Weighted clusters for the spin-1/2 XXZ model in a field on a bond-depleted face-centred cubic lattice, J = (1, 0.5, 0.8, 0.3), Δ = 3, h = 2.5

Spins 1/2 sit on an infinite face-centred cubic lattice with 1/3 of its bonds removed. Its 3D cell has four sites (A1, A2, B1, B2), and B1(−1,−1,0) is B1 shifted by (−1,−1,0) cells. Each cell's 16 bonds form four symmetry classes:
class 1, J₁ = 1: A1–B1, A1–B1(−1,−1,0), A2–B2, A2–B2(−1,1,0) (making chains)
class 2, J₂ = 0.5: A1–B2, A1–B2(−1,1,0), A2–B1(0,0,−1), A2–B1(−1,−1,−1) (making chains)
class 3, J₃ = 0.8: A1–B1(−1,0,0), A1–B1(0,−1,0), A2–B2(−1,0,0), A2–B2(0,1,0) (making chains)
class 4, J₄ = 0.3: A1–A1(1,0,0), A1–A1(0,1,0), A2–A2(1,0,0), A2–A2(0,1,0) (making sheets)
H = Σ J (SˣᵢSˣⱼ + SʸᵢSʸⱼ + Δ SᶻᵢSᶻⱼ) − h Σ Sᶻᵢ counts each bond once, with Δ = 3, h = 2.5 and ħ = 1. Bound the ground-state energy per site, e.

Bounds are rounded outwards (lower ones down, upper ones up), and the levels in the term-by-term sum down; a tiny safety margin can shift even round values. Gaps and percentages come from the printed numbers.

Let t₁, t₂, t₃, t₄ be the means of ⟨SˣSˣ + SʸSʸ⟩ over each class, z₁, z₂, z₃, z₄ those of ⟨SᶻSᶻ⟩ over each class and m(A), m(B) those of ⟨Sᶻ⟩ over each letter's sites. Then e = t₁ + 0.5 t₂ + 0.8 t₃ + 0.3 t₄ + 3z₁ + 1.5 z₂ + 2.4 z₃ + 0.9 z₄ − 1.25 m(A) − 1.25 m(B). Let each bond take the field (25/58)|J| from an A site and (25/46)|J| from a B site. One bond splits by its total Sᶻ, with levels −0.75 ± √(0.5² + (75/1334)²), 701/2668, 3301/2668 in class 1; −0.375 ± √(0.25² + (75/2668)²), 701/5336, 3301/5336 in class 2; −0.6 ± √(0.4² + (30/667)²), 701/3335, 3301/3335 in class 3; −0.375, −0.075, 111/1160, 411/1160 in class 4. Term by term, e ≥ −1.2532 − 0.6266 − 1.0026 − 0.375 = −3.2574.

Any state bounds e from above. These repeat a unit along the given cell vectors, perhaps with commuting or disjoint gates on top, so that interval arithmetic can evaluate them on the infinite lattice.
optimized unit | repeated by | e ≤
four unentangled spins | (1,0,0) (0,1,0) (0,0,1) | −1.5 + 10⁻⁶
four spins with 16 commuting gates exp(−iθSᶻSᶻ), one a bond, in local axes | (1,0,0) (0,1,0) (0,0,1) | −1.5480
two 12-site clusters | (2,−2,0) (1,2,0) (0,0,1) | −1.5307
one 16-site cluster joined by four 4-site gates | (2,0,0) (0,2,0) (0,0,1) | −1.5444

For Anderson's cluster bound, spread one cell's total couplings, 4 for t₁, 2 for t₂, 3.2 for t₃, 1.2 for t₄, 12 for z₁, 6 for z₂, 9.6 for z₃, 3.6 for z₄, −5 for m(A) and −5 for m(B), over the matching terms in a cluster, to make an operator W. Averaged over its symmetry copies, ⟨W⟩ = 4e in the ground state, so e ≥ λ/4 for its lowest eigenvalue λ. The weights can be tuned, and other terms added with weights that cancel over equivalent places, since neither changes that average. These are six of 50 clusters tried with tuned weights, each the best trade-off of bound and simplicity in its size range, except V, picked as a weaker contrast:
I, B1 with five of its six neighbours: B1, A1, A1(1,1,0), A1(1,0,0), A1(0,1,0), A2(0,0,1)
II, B1 with its six neighbours and one further site: B1, A1, A1(1,1,0), A1(1,0,0), A1(0,1,0), A2(0,0,1), A2(1,1,1), B1(−1,−1,0)
III, a class-1 bond with eight of its twelve neighbours: A1, B1, A2(0,0,1), B1(−1,−1,0), A1(1,1,0), A1(1,0,0), A1(0,1,0), A2(1,1,1), B1(−1,0,0), B1(0,−1,0)
IV, a class-1 bond with ten of its twelve neighbours: A1, B1, A2(0,0,1), B1(−1,−1,0), A1(1,1,0), A1(1,0,0), A1(0,1,0), A2(1,1,1), B1(−1,0,0), B1(0,−1,0), A1(−1,0,0), A1(0,−1,0)
V, a class-4 square with eight of its 24 neighbours: A1, A1(1,0,0), A1(1,1,0), A1(0,1,0), B1, B2(0,1,0), B1(1,1,0), B1(−1,−1,0), B1(1,0,0), B1(−1,0,0), B1(0,1,0), B1(0,−1,0)
VI, B1 with its six neighbours and seven further sites: B1, A2(0,0,1), A2(1,1,1), B2(0,1,1), A1, A1(1,1,0), A1(1,0,0), A1(0,1,0), A2(1,0,1), A2(0,1,1), B1(1,0,0), B1(−1,0,0), B1(0,1,0), B1(0,−1,0)

The table has certified lower bounds on e, with the number of free weights in brackets. The gap is from a row's best bound to the best trial state's energy, relative to that energy's magnitude, 1.5480.
cluster | sites | bonds by class | equal weights | tuned weights | added pair terms | added three-site terms | gap | seconds
I | 6 | 2+1+2+4 | −1.6508 | −1.6480 (7) | none free | −1.6480 (16) | 6.5% | 0.5
II | 8 | 3+3+2+4 | −1.7376 | −1.6052 (15) | −1.6048 (23) | −1.6046 (71) | 3.7% | 2
III | 10 | 5+3+4+4 | −1.7400 | −1.5749 (20) | −1.5730 (32) | −1.5654 (108) | 1.1% | 24
IV | 12 | 7+3+6+6 | −1.6801 | −1.5745 (27) | −1.5722 (49) | not run | 1.6% | 15
V | 12 | 8+2+6+4 | −1.6688 | −1.5993 (10) | −1.5969 (16) | −1.5914 (59) | 2.8% | 19
VI | 14 | 8+6+8+8 | −1.6088 | −1.5753 (17) | −1.5720 (27) | not run | 1.6% | 20
On III, tuned weights close 86% of the gap from −1.7400, added pair terms 0.99% and added three-site terms 4.0%. The 10 sites of III beat the 12 of V by 0.026.

Number the sites of I from 1 to 6. Each row's terms share its weight evenly.
for | terms | equal weight | mean in a ground state of that W | tuned weight
t₁ | 1–2 | 2 | −0.137 | 2
t₁ | 1–3 | 2 | −0.137 | 2
t₂ | 1–6 | 2 | −0.124 | 2
t₃ | 1–4, 1–5 | 3.2 | −0.098 | 3.2
t₄ | 2–4, 2–5 | 0.6 | 0.015 | 0.6
t₄ | 3–4, 3–5 | 0.6 | 0.015 | 0.6
z₁ | 1–2 | 6 | −0.221 | 6
z₁ | 1–3 | 6 | −0.221 | 6
z₂ | 1–6 | 6 | −0.219 | 6
z₃ | 1–4, 1–5 | 9.6 | −0.216 | 9.6
z₄ | 2–4, 2–5 | 1.8 | 0.235 | 1.8
z₄ | 3–4, 3–5 | 1.8 | 0.235 | 1.8
m(A) | 2 | −1 | 0.480 | −2
m(A) | 3 | −1 | 0.480 | −2
m(A) | 4, 5 | −2 | 0.490 | 0.4
m(A) | 6 | −1 | 0.483 | −1.4
m(B) | 1 | −5 | −0.421 | −5
Equal weights let m(A) be 0.480 on site 3 but 0.490 on the equivalent site 4. Tuning gives these two terms the weights −2.0 and 0.20, and both means become 0.485 in a mixture of the tuned W's lowest states. For total Sᶻ = 0, 1, 2, 3, W's lowest levels are −6.4781, −6.0396, −6.5918, 2.8000, and no other sector goes below the least of them. With these rounded weights, interval Cholesky factorization proves W ≥ −6.5918, so e ≥ −1.6480.

The best lower bound is the table's entry for III with added three-site terms, whose certificate isn't printed. So −1.5654 ≤ e ≤ −1.5480, which is 0.0480 to 0.0654 below the unentangled state's −1.5.
uncertified mean | optimum of cluster III | best trial state | difference × coefficient in e
t₁ | −0.0624 | −0.0522 | 0.0102
t₂ | −0.0701 | −0.0228 | 0.0237
t₃ | −0.0468 | −0.0384 | 0.0067
t₄ | 0.0071 | 0.0040 | −0.0009
z₁ | −0.2365 | −0.2431 | −0.0198
z₂ | −0.2389 | −0.2409 | −0.0030
z₃ | −0.2348 | −0.2419 | −0.0170
z₄ | 0.2367 | 0.2404 | 0.0033
m(A) | 0.4747 | −0.4903 | 1.2063
m(B) | −0.4632 | 0.4903 | −1.1919
The last column adds up to 0.0176, which differs from cluster III's gap of 0.0174 owing to rounding.

Retuning cluster IV, without added terms, at other values of h gives these bounds, beside some of its uncertified means:
h | e ≥ | m(A) | m(B)
1 | −1.5645 | 0.24 | −0.23
1.5 | −1.5672 | 0.27 | −0.26
2 | −1.5705 | 0.27 | −0.26
3 | −1.5794 | 0.27 | −0.25
3.5 | −1.5853 | 0.27 | −0.24
4.5 | −1.6039 | 0.27 | −0.21
Used as a trial state at another h, the original ground state has energy e + (−0.5 m(A) − 0.5 m(B))(h − 2.5), which can't be below that row's bound. Since e ≤ −1.5480, h = 4.5 gives 0.5 m(A) + 0.5 m(B) ≤ (−1.6039 + 1.5480)/(−2) ≤ 0.028 and h = 1 gives 0.5 m(A) + 0.5 m(B) ≥ (−1.5645 + 1.5480)/1.5 ≥ −0.011.